Temple and Schur bounds for V₄ as a triangle with a dangling site

Sites 1, 2 are V⁴⁺ (s = 1/2); sites 3, 4 are V³⁺ (s = 1). H = Σ J Sᵢ·Sⱼ over 4 bonds (model values, cm⁻¹):
J = 120 on 1–2
J = 24 on 1–3
J = 20 on 2–3
J = −12 on 3–4
Bound E(S), the lowest energy of total spin S, and find the ground state's spin.

Bounds are rounded outwards (lower ones down, upper ones up), and the terms of Schur's sum are rounded up. Errors and differences come from the printed numbers.

With S(…) summing spins, H is H₀ = 120 S₁·S₂ + 20 S(1,2)·S₃ − 12 S(1,2,3)·S₄ plus V = 4 S₁·S₃ + 12 S₁·S₄ + 12 S₂·S₄. If S(1,2) and S(1,2,3) have spins a and b, H₀ has Kambe's levels ε = 50 a(a+1) + 16 b(b+1) − 6 S(S+1) − 98. Piece by piece,
  4 S₁·S(3,4) ≥ −4×(1/2)×(2 + 1) = −6
  8 S₄·S(1,2) ≥ −8×1×(1 + 1) = −16
  4 S₂·S₄ ≥ −4×(1/2)×(1 + 1) = −4
Pairs in several pieces get their full J: 8 + 4 = 12 on 1–4, 2–4. So V ≥ −6 − 16 − 4 = −26.

By Weyl, a sector's nth level is at least its nth ε − 26; ρ is this bound for n = 2. Its first Kambe state has ⟨H⟩ = η ≥ E, where each bond of V adds J × projection factors × the dot product of the groups it joins. V's squared elements w to other states follow from 6j symbols, and only nonzero ones are listed. Temple gives E ≥ η − Σw/(ρ − η) if η < ρ. The Schur complement gives E ≥ L if L < ρ and Σ w/(ε − 26 − L) ≤ η − L.

S = 2, 3 multiplets: (a, b) = (0, 1) at ε = −102, (1, 1) at −2, (1, 2) at 62.
  η = −102 + 0 + 0 + 0 = −102, and ρ = −28.
  To (1, 1) at −2: w = (2×4 + 12 − 12)²×1/8 = 8
  Temple: E ≥ −102 − 8/74 ≥ −102.1082.
  Schur: L = −102.108 works, as 8/74.108 ≤ 0.107951 ≤ 0.108.

S = 1, 4 multiplets: (a, b) = (0, 1) at ε = −78, (1, 0) at −10, (1, 1) at 22, (1, 2) at 86.
  η = −78 + 0 + 0 + 0 = −78, and ρ = −36.
  To (1, 1) at 22: w = (2×4 − 12 + 12)²×1/8 = 8
  Temple: E ≥ −78 − 8/42 ≥ −78.1905.
  Schur: L = −78.108 works, as 8/74.108 ≤ 0.10796 ≤ 0.108.

S = 0, 2 multiplets: (a, b) = (0, 1) at ε = −66, (1, 1) at 34.
  η = −66 + 0 + 0 + 0 = −66, and ρ = 8.
  To (1, 1) at 34: w = (4 − 12 + 12)²×1/2 = 8
  Temple: E ≥ −66 − 8/74 ≥ −66.1082.
  Schur: L = −66.108 works, as 8/74.108 ≤ 0.10796 ≤ 0.108.

Diagonalization certifies −102.077368 ≤ E(2) ≤ −102.077367. Errors from that upper end, relative to η − E ≈ −102 + 102.077367 = 0.077367, with Schur and Ritz keeping the lowest Kambe states exactly:
  Weyl: ≥ −128 (33506%)
  Temple: ≥ −102.1082 (40%)
  1 state: ≥ −102.108 (40%), ≤ −102 (100%)
  2 states: ≥ −102.077448 (0.10%), ≤ −102.07686 (0.66%)
With the true second level, about 0.21, in place of ρ, Temple's formula would give −102 − 8/102.21 ≈ −102.07827, an error of 1.2%.

For other spins Weyl gives E(3) ≥ 0 from (1, 2). So S = 2 is lowest, by between −78.108 + 102.077367 = 23.969367 and −78 + 102.077368 = 24.077368 cm⁻¹.